3 + 4 unequal charges on the sphere S² with the Yukawa repulsion exp(−2r)/r

7 classical particles lie on the unit sphere in ℝ³: 3 of kind A with charge q = 1 and 4 of kind B with charge q = 3. A pair at chord distance r has the energy qq′ times exp(−2r)/r. Enclose the lowest total energy E₀.

Bounds are rounded outwards (lower ones down, upper ones up). Unless stated otherwise, gaps come from the printed bounds.

Write exp(−2r)/r as f(t), with t = x·y = 1 − r²/2. The zonal polynomials of S² are P₁ = t, P₂ = (3t² − 1)/2, P₃ = (5t³ − 3t)/2, P₄ = (35t⁴ − 30t² + 3)/8, … By the addition theorem, Σ_ij z_i z_j P_k(t_ij) ≥ 0 for any weights z.

First take z = q. Then any h = Σ c_k P_k ≤ f with c₁, c₂, … ≥ 0 gives E₀ ≥ [225c₀ − 39h(1)]/2, as Σq = 15 and Σq² = 39. That is the Delsarte–Yudin problem for M = 75/13 ≈ 5.769 equal particles. If their low multipoles vanished, a particle's partners would have Σ t^j = M⟨t^j⟩ − 1, with the uniform average ⟨t^j⟩, that is −1, 0.9231, −1, … The best h of degree m touches f at the nodes t of their Gauss or Radau rule, with weights w, and proves 19.5 Σ w f. The table uses the unrounded t and w.
m | t (w) | f(t) | lower bound
1 | −0.210 (4.77) | 0.02865 | 2.664
2 | −1 (0.92), −0.020 (3.85) | 0.009158, 0.04020 | 3.181

A single h touches f at the same t for all pairs, whatever their charges. Instead give pairs of the kinds a and b their own h_ab = c_ab + Σ G_k[a, b] P_k ≤ f. If the matrices G_k are positive semidefinite, each multipole term T_k = ½ Σ_ij q_i q_j G_k[a_i, a_j] P_k(t_ij) is nonnegative, and E is a constant plus Σ_pairs qq′(f − h_ab) + Σ T_k. A certificate of degree 3, checked in interval arithmetic, is
h_AA = 0.09216 + 0.1769 P₁ + 0.1405 P₂ + 0.0634 P₃
h_AB = 0.07521 + 0.1176 P₁ + 0.0695 P₂ + 0.0185 P₃
h_BB = 0.05835 + 0.0782 P₁ + 0.0344 P₂ + 0.0054 P₃
The G_k pass an exact positivity test, with determinants 3.8×10⁻⁶, 3.0×10⁻⁶, 1.1×10⁻⁷. The constant is qq′c_ab for each pair, less ½q² Σ_k G_k[a, a] for each particle:
E₀ ≥ 3 × 0.09216 + 36 × 0.07521 + 54 × 0.05835 − 1.5 × 0.3808 − 18 × 0.118 = 3.43974.

Semidefinite programs give the best certificates. The middle columns are the dual optimum's nearest shell with at least 0.05 partners, as t (partners), and are uncertified.
degree | A around A | A around B | B around B | lower bound | seconds
1 | 0.018 (2) | −0.122 (3) | −0.276 (3) | 2.716 | 0.04
2 | 0.336 (2) | 0.124 (2.14) | −0.139 (2.66) | 3.331 | 0.07
3 | 0.506 (0.6) | 0.187 (2.36) | −0.156 (2.44) | 3.4410 | 0.1
4 | 0.505 (0.6) | 0.187 (2.36) | −0.155 (2.44) | 3.4410 | 0.1
7 | 0.474 (0.56) | 0.184 (2.4) | −0.127 (2.26) | 3.4476 | 0.2
14 | 0.475 (0.63) | 0.185 (2.36) | −0.128 (2.29) | 3.4478 | 0.4

The best of 800 numerical descents (point group C2v) has its nearest pairs in these ranges (up to four in a row).
pairs | t (partners) | energy of all such pairs
A around A | 0.52 (1.33), −0.47 (0.67) | 0.3039
A around B | 0.26 (0.5), 0.18 (0.5), 0.09 (1), −0.69 (0.5) | 1.5284
B around B | −0.04 (0.5), −0.12 (2), −0.94 (0.5) | 1.6406
So 3.4478 ≤ E₀ ≤ 3.4729. Relative to the upper bound, the gap is 8.4% with a single h of degree 2, and with matrices 22% at degree 1, 4.1% at 2, 0.92% at 3, 0.92% at 4, 0.73% at 7 and 0.72% at 14.

From unrounded values, the last gap comes from f − h on AB pairs (36%), f − h on AA pairs (18%), T₅ (15%), T₂ (8%) and other terms, each no larger (23% in all). In the degree-14 certificate, the top eigenvectors of G₁, G₂, …, times the charges, weight a B 1.98, 1.47, 0.82, −0.34, −1.67 times as much as an A, against the charge ratio 3.